Rydberg blockade on a 21-site patch of the honeycomb lattice, at detuning Δ = −1

21 atoms sit on a triangular grid of spacing 1 (dots are empty):
   .   .   .   1   2   .
 .   .   3   4   .   5   6
   7   8   .   9  10   .
11   .  12  13   .  14  15
  16  17   .  18  19   .
 .   .  20  21   .   .   .
A radius of 1.9 blockades 65 pairs. No such pair may be doubly excited. In units of half the Rabi frequency, H = −Σ σˣᵢ − Δk on the allowed configurations, where k counts excited atoms and Δ = −1. Bound the lowest energy E₀.

Bounds, including those on Hψ/ψ, ⟨k⟩ and the cliques' levels, are rounded outwards (lower ones down, upper ones up). Widths come from the printed bounds.

Keeping the blockade only inside the cliques {1,3,4,9}, {2,5,6,10}, {7,8,11}, {12,16,17,20}, {13,18,19,21}, {14,15} enlarges the space, which can only lower the energy. Each clique is then a superatom whose drive grows as √size, with lowest level −(−1 + √(1 + 4×4))/2 > −1.562, −(−1 + √(1 + 4×3))/2 > −1.303 and −(−1 + √(1 + 4×2))/2 = −1, so E₀ ≥ −4×1.562 − 1.303 − 1 = −8.551.

Off-diagonal elements are ≤ 0, so E₀ ≥ min Hψ/ψ for any ψ > 0 (Barta). The N(k) configurations with k excitations leave at most F(k) atoms free to be excited. Take ψ = 0.41ᵏ. Then Hψ/ψ (last column) is lowest for an excited set that leaves the most free:
k | N | such a set | its free atoms | F | −k/0.41 + k − 0.41F ≥
0 | 1 | {} | {1…21} | 21 | −8.61
1 | 21 | {6} | {1,3,4,7,8,9,11,12,13,14,16…21} | 16 | −8
2 | 145 | {1,6} | {7,8,11,12,13,14,16…21} | 12 | −7.8
3 | 401 | {1,6,14} | {7,8,11,12,13,16,17,20,21} | 9 | −8.01
4 | 436 | {1,6,14,21} | {7,8,11,12,16} | 5 | −7.81
5 | 156 | {1,6,13,14,20} | {7,11} | 2 | −8.02
6 | 12 | {1,6,7,13,14,20} | {} | 0 | −8.64
So this ψ gives E₀ ≥ −8.64. From above, ψ = 0.35ᵏ weights the rows by N×0.1225ᵏ, mostly k = 0 (15.2%), k = 1 (39.0%), k = 2 (33.0%), k = 3 (11.2%) and k = 4 (1.5%). The unrounded weights give ⟨k⟩ ≥ 1.449, so E₀ ≤ −(−1 + 2/0.35)⟨k⟩ ≤ −6.83.

Now let ψ be any function of k. Barta gives E₀ ≥ −7.97 if every ratio r(k) = ψ(k+1)/ψ(k) has F(k)r(k) ≤ 7.97 + k − k/r(k−1). Rounding each down:
  r(0) = 7.97/21 → 0.3795
  r(1) = (7.97 + 1 − 1/0.3795)/16 → 0.3959
  r(2) = (7.97 + 2 − 2/0.3959)/12 → 0.4098
  r(3) = (7.97 + 3 − 3/0.4098)/9 → 0.4054
  r(4) = (7.97 + 4 − 4/0.4054)/5 → 0.4206
  r(5) = (7.97 + 5 − 5/0.4206)/2 → 0.5411
and finally 7.97 + 6 − 6/0.5411 ≈ 2.9 ≥ 0. This is a tridiagonal eigenproblem with squared off-diagonals (k+1)F(k) = 21, 32, 36, 36, 25, 12. Rayleigh's upper bound replaces F(k) by its mean (k+1)N(k+1)/N(k), giving 21, 2²×145/21 ≈ 27.6, 3²×401/145 ≈ 24.9, 4²×436/401 ≈ 17.4, 5²×156/436 ≈ 8.94, 6²×12/156 ≈ 2.77.

Barta's and Rayleigh's bounds, each optimized separately, with parameters counted after symmetry and widths relative to the 6.9138 that driving provably gains:
  ψ(k), from the two tridiagonal eigenvalues (6 parameters): [−7.9663, −6.8457], 16%
  a factor per excited atom (21 parameters): [−8.3893, −6.8939], 22%
  × a function of k (26 parameters, 0.1 s): [−7.5552, −6.9005], 9.5%
  × a factor per free atom (47 parameters, 0.4 s): [−6.9915, −6.9133], 1.1%
  eigenvector (all 1172 configurations): [−6.9139, −6.9138]

Eigenvectors also give E₀ ≥ −6.5547 at Δ = −1.25 and −7.3034 at −0.75. By concavity in Δ, the ground state's ⟨k⟩ lies between 4(6.9138 − 6.5547) = 1.4364 and 4(7.3034 − 6.9138) = 1.5584.